Exactly solvable pieces for the spin-2 Heisenberg model on the J₁–J₂ honeycomb lattice, J = (1, 3/4)

Spins 2 sit on the infinite J₁–J₂ honeycomb lattice. Its 2D cell has two sites (A1, A2), and A2(−1,0) is A2 shifted by (−1,0) cells. Each cell's nine bonds form two symmetry classes:
class 1, J₁ = 1: A1–A2, A1–A2(−1,0), A1–A2(0,−1) (first neighbours, making a connected net)
class 2, J₂ = 3/4: A1–A1(1,0), A1–A1(0,1), A1–A1(1,−1), A2–A2(1,0), A2–A2(0,1), A2–A2(1,−1) (second neighbours, making separate nets)
H = Σ J Sᵢ·Sⱼ counts each bond once, with ħ = 1. Bound the ground-state energy per site, e.

Decimal bounds are rounded outwards (lower ones down, upper ones up). Gaps and percentages come from the printed numbers.

Let cₖ be the mean of ⟨S·S⟩ over class k. The classes have 3/2 and 3 bonds per site, so e = (3/2)c₁ + (9/4)c₂. An operator inequality on a small piece, averaged over its symmetry copies, constrains c₁ and c₂ in any state. Minimizing e under such constraints gives a lower bound. A piece's sites are numbered as listed, and a sum of spins shares its letter with its quantum number.

Single bonds allow −6 ≤ c₁, c₂ ≤ 4, so e ≥ −45/2, with the optimum c = (−6, −6).

Stars.
(a) On the four-arm star {A1, A2, A1(1,0), A2(−1,0), A2(0,−1)}, K = S₂+S₃+S₄+S₅ and T = S₁+K give S₁·K = (1/2)T(T+1) − (1/2)K(K+1) − 3, with minimum −18 at (K, T) = (8, 6) (next −16 at (7, 5), then −14 at (6, 4)). Its bonds 1–2, 1–4, 1–5 (class 1) and 1–3 (class 2) give 3c₁ + c₂ ≥ −18, which the last optimum's −24 violates.
(b) On the nine-arm star {A1, A2, A1(1,0), A1(−1,0), A1(0,1), A1(0,−1), A2(−1,0), A2(0,−1), A1(1,−1), A1(−1,1)}, K = S₂+…+S₁₀ and T = S₁+K give S₁·K = (1/2)T(T+1) − (1/2)K(K+1) − 3, with minimum −38 at (K, T) = (18, 16) (next −36 at (17, 15), then −34 at (16, 14)). Its bonds 1–2, 1–7, 1–8 (class 1) and 1–3, 1–4, 1–5, 1–6, 1–9, 1–10 (class 2) give 3c₁ + 6c₂ ≥ −38, which the last optimum's −54 violates.
By (a) and (b), e = (3/20)(3c₁ + c₂) + (7/20)(3c₁ + 6c₂) ≥ −27/10 − 133/10 = −16, now at c = (−14/3, −4).

Simplices.
(c) On the triangle {A1, A1(1,0), A1(1,−1)}, T = S₁+S₂+S₃ gives S₁·S₂ + S₁·S₃ + S₂·S₃ = (1/2)T(T+1) − 9, with minimum −9 at T = 0 (next −8 at 1, then −6 at 2). Its three bonds of class 2 give 3c₂ ≥ −9, which the last optimum's −12 violates.
(d) On the tetrahedron {A1, A2, A1(1,0), A1(0,1)}, T = S₁+S₂+S₃+S₄ gives S₁·S₂ + S₁·S₃ + S₁·S₄ + S₂·S₃ + S₂·S₄ + S₃·S₄ = (1/2)T(T+1) − 12, with minimum −12 at T = 0 (next −11 at 1, then −9 at 2). Its bonds 1–2, 2–3, 2–4 (class 1) and 1–3, 1–4, 3–4 (class 2) give 3c₁ + 3c₂ ≥ −12, which the last optimum's −26 violates.
By (c) and (d), e = (1/4)(3c₂) + (1/2)(3c₁ + 3c₂) ≥ −9/4 − 6 = −33/4, now at c = (−1, −3).

Complete multipartite pieces gain nothing, as c = (−1, −3) still satisfies all 3 inequalities kept for these pieces, which aren't listed here.

Pieces with weighted inner bonds.
(e) On the 6-site piece {A1, A2, A1(1,0), A1(0,1), A2(−1,0), A2(0,−1)}, K = S₁+S₂, L = S₃+S₄, M = S₅+S₆, N = L+M and T = K+N give 5K·N + 5S₅·S₆ + 5S₃·S₄ + 8S₁·S₂ = (5/2)T(T+1) − (5/2)N(N+1) + (5/2)M(M+1) + (5/2)L(L+1) + (3/2)K(K+1) − 108, with minimum −108 at (K, L, M, N, T) = (0, 0, 0, 0, 0), (4, 3, 3, 6, 2), (4, 3, 4, 7, 3) and (4, 4, 4, 8, 4) (next −105), up to swapping like groups of sites. Its five class-1 and six class-2 bonds, counted with their weights, give 28c₁ + 30c₂ ≥ −108, which the last optimum's −118 violates.
(f) On the three-triangle windmill {A1, A1(1,0), A1(0,1), A1(−1,0), A1(−1,1), A1(0,−1), A1(1,−1)}, K = S₂+S₃, L = S₄+S₅, M = S₆+S₇, N = K+L+M and T = S₁+N give 3S₁·N + 2S₆·S₇ + 2S₄·S₅ + 2S₂·S₃ = (3/2)T(T+1) − (3/2)N(N+1) + M(M+1) + L(L+1) + K(K+1) − 45, with minimum −60 at (K, L, M, N, T) = (2, 2, 2, 6, 4), (2, 2, 3, 7, 5), (2, 3, 3, 8, 6) and (3, 3, 3, 9, 7) (next −58), up to swapping like groups of sites. Its nine bonds of class 2, counted with their weights, give 24c₂ ≥ −60, which the last optimum's −72 violates.
By (e) and (f), e = (3/56)(28c₁ + 30c₂) + (3/112)(24c₂) ≥ −81/14 − 45/28 = −207/28, now at c = (−33/28, −5/2).

Trial states give upper bounds.
Point the spins in a plane, with A1 at 0°, A2 at 0°, and turn them by 150° and 210° per cell along the two axes. Then c₁ = (4/3)cos 0° + (8/3)cos 150° and c₂ = (4/3)cos 60° + (8/3)cos 150°, so e ≤ −5.1602.
Put A2 down and A1 up, reversing with each step along the second axis. Then 2 of 3 and 4 of 6 bonds are antiparallel, so c = (−4/3, −4/3) and e ≤ −5.
On each antiparallel bond, with i up and j down, now apply exp(−2iθ SˣᵢSʸⱼ), and write s = sin θ, u = cos θ. These gates commute, and a partner of spin S shortens a site's mean spin by u^(2S). Summing 2S over a site's partners gives m = 24. With g = uᵐ⁻¹, a gated bond's ⟨S·S⟩ is multiplied by gᵢgⱼ + s(gᵢ + gⱼ), and any other's by u^(2S) for each partner that its ends don't share:
  c₁ = (4/3)u¹⁶ − (8/3)u⁴⁶ − (16/3)su²³
  c₂ = (4/3)u²⁴ − (8/3)u⁴⁶ − (16/3)su²³
At s = 0.05, c ≈ (−1.46968, −1.48270) and e ≤ −5.5405.

Each row keeps the pieces above it, except in the last column. Gaps run from the exact fractions above to the −5.5405 of the gated state, relative to its magnitude.
pieces added | inequalities kept for these pieces (the strongest for each left side) | e ≥ | gap | e ≥ from these and single bonds
single bonds | 4 | −22.5000 | 306% | −22.5000
stars | 7 | −16.0000 | 189% | −16.0000
simplices | 3 | −8.2500 | 49% | −8.2500
complete multipartite pieces | 3 | −8.2500 | 49% | −17.2500
pieces with weighted inner bonds | 206 | −7.3929 | 33% | −7.3929
The last column also rests on:
  2c₁ + 4c₂ ≥ −28, from equal weights on the complete bipartite graph of 2 + 3 sites {A1, A1(1,0), A2, A1(0,1), A1(1,−1)}
  4c₁ + 4c₂ ≥ −36, from equal weights on the complete bipartite graph of 2 + 4 sites {A1, A2, A1(1,0), A1(0,1), A2(−1,0), A2(0,−1)}
  for complete multipartite pieces, e = (3/8)(2c₁ + 4c₂) + (3/16)(4c₁ + 4c₂) ≥ −21/2 − 27/4 = −69/4
Of the inequalities kept in all rows together, 211 aren't printed above, as no bound in the table needs them.

So −7.3929 ≤ e ≤ −5.5405. The gated state leaves slack 22.3680 in (e) and 24.4152 in (f). Multiplied by 3/56 and 3/112, that is 65% and 35% of the gap of 1.8524. With e ≤ −5.5405, single bonds and the lettered inequalities force −4.266 ≤ c₁ ≤ 0.057; −2.500 ≤ c₂ ≤ 0.382.

Varying J₂ alone also uses:
  6c₁ + 3c₂ ≥ −19, from weights 2 (1–2, 1–3, 1–4) and 1 (2–3, 2–4, 3–4) on the tetrahedron {A1, A2, A2(−1,0), A2(0,−1)}
  9c₁ + 3c₂ ≥ −30, from weights 3 (1–2, 1–3, 1–4) and 1 (2–3, 2–4, 3–4) on the tetrahedron {A1, A2, A2(−1,0), A2(0,−1)}
  9c₁ + 6c₂ ≥ −30, from weights 3 (1–2, 1–3, 1–4) and 2 (2–3, 2–4, 3–4) on the tetrahedron {A1, A2, A2(−1,0), A2(0,−1)}
  15c₁ + 6c₂ ≥ −48, from weights 5 (1–2, 1–3, 1–4) and 2 (2–3, 2–4, 3–4) on the tetrahedron {A1, A2, A2(−1,0), A2(0,−1)}
The bound is then a broken line:
J₂ | optimal c | e ≥
0 to 1/6 | (−14/3, 4) | −7 + 12J₂
1/6 to 1/5 | (−4, 2) | −6 + 6J₂
1/5 to 1/4 | (−10/3, 1/3) | −5 + J₂
1/4 to 1/3 | (−8/3, −1) | −4 − 3J₂
1/3 to 15/28 | (−42/17, −22/17) | −63/17 − (66/17)J₂
15/28 to 2 | (−33/28, −5/2) | −99/56 − (15/2)J₂